Temple and Schur bounds for Cu₅ as a fan of 3 triangles

All 5 sites are Cu²⁺ (s = 1/2). H = Σ J Sᵢ·Sⱼ over 7 bonds (model values, cm⁻¹):
J = 100 on 1–5
J = 90 on 4–5
J = 60 on 1–2, 2–3, 2–5, 3–4, 3–5
Bound E(S), the lowest energy of total spin S, and find the ground state's spin.

Bounds are rounded outwards (lower ones down, upper ones up), and the squared elements w and the terms of Schur's sum are rounded up. Errors and differences come from the printed numbers.

With S(…) summing spins, H is H₀ = 60 S₃·S₄ + 90 S(1,3,4)·S₅ + 60 S(1,3,4,5)·S₂ plus V = 10 S₁·S₅ − 60 S₂·S₄ − 30 S₃·S₅. If S(3,4), S(1,3,4) and S(1,3,4,5) have spins a, b and c, H₀ has Kambe's levels ε = 30 a(a+1) − 45 b(b+1) + 15 c(c+1) + 30 S(S+1) − 101.25. Piece by piece,
  10 S₁·S₅ ≥ −10×(1/2)×(1/2 + 1) = −7.5
  −60 S₂·S₄ ≥ −60×(1/2)×(1/2) = −15
  −30 S₃·S₅ ≥ −30×(1/2)×(1/2) = −7.5
So V ≥ −7.5 − 15 − 7.5 = −30.

By Weyl, a sector's nth level is at least its nth ε − 30; ρ is this bound for n = 2. Its first Kambe state has ⟨H⟩ = η ≥ E, where each bond of V adds J × projection factors × the dot product of the groups it joins. V's squared elements w to other states follow from 6j symbols, and only nonzero ones are listed. Temple gives E ≥ η − Σw/(ρ − η) if η < ρ. The Schur complement gives E ≥ L if L < ρ and Σ w/(ε − 30 − L) ≤ η − L.

S = 1/2, 5 multiplets: (a, b, c) = (1, 3/2, 1) at ε = −157.5, (0, 1/2, 0) at −112.5, (0, 1/2, 1) at −82.5, (1, 1/2, 0) at −52.5, …
  η = −157.5 + 10×(1/3)×(−5/4) − 60×(5/12)×(−1) − 30×(1/3)×(−5/4) = −745/6, between −124.17 and −124.16, and ρ = −142.5.
  To (0, 1/2, 0) at −112.5: w = 60²×1/8 = 450
  To (0, 1/2, 1) at −82.5: w = (−60 − 2×30)²×1/24 = 600
  To (1, 1/2, 0) at −52.5: w = 60²×1/24 = 150
  To (1, 1/2, 1) at −22.5: w = (4×10 − 60 + 2×30)²×1/72 < 22.23
  Temple fails, as η ≥ ρ.
  Schur: L = −161.8 works, as 450/19.3 + 600/49.3 + 150/79.3 + 22.23/109.3 ≤ 23.32 + 12.18 + 1.9 + 0.21 = 37.61 ≤ 37.63.

S = 3/2, 4 multiplets: (a, b, c) = (1, 3/2, 1) at ε = −67.5, (1, 3/2, 2) at −7.5, (0, 1/2, 1) at 7.5, (1, 1/2, 1) at 67.5.
  η = −67.5 + 10×(1/3)×(−5/4) − 60×(5/12)×(1/2) − 30×(1/3)×(−5/4) = −215/3, between −71.667 and −71.666, and ρ = −37.5.
  To (1, 3/2, 2) at −7.5: w = 60²×5/192 = 93.75
  To (0, 1/2, 1) at 7.5: w = (−60 + 4×30)²×1/96 = 37.5
  To (1, 1/2, 1) at 67.5: w = (8×10 + 60 + 4×30)²×1/288 < 234.73
  Temple: E ≥ −71.667 − 365.98/34.166 ≥ −82.4.
  Schur: L = −76.8 works, as 93.75/39.3 + 37.5/54.3 + 234.73/114.3 ≤ 2.386 + 0.691 + 2.054 = 5.131 ≤ 5.133.

Diagonalization certifies −149.02 ≤ E(1/2) ≤ −149.01. Errors from that upper end, relative to η − E ≈ −124.16 + 149.01 = 24.85, with Schur and Ritz keeping the lowest Kambe states exactly:
  Weyl: ≥ −187.5 (155%)
  1 state: ≥ −161.8 (51%), ≤ −124.16 (100%)
  2 states: ≥ −154.1 (20%), ≤ −143.3 (23%)
  3 states: ≥ −149.17 (0.64%), ≤ −148.62 (1.6%)
  4 states: ≥ −149.21 (0.80%), ≤ −148.67 (1.4%)
Schur's bound holds at every size, but need not rise with it.
With the true second level, about −113.42, in place of ρ, Temple's formula would give −124.16 − 1222.23/10.74 ≈ −238.0, an error of 358%.

For other spins Weyl gives E(5/2) ≥ 112.5 from (1, 3/2, 2). So S = 1/2 is lowest, by between −76.8 + 149.01 = 72.21 and −71.666 + 149.02 = 77.354 cm⁻¹.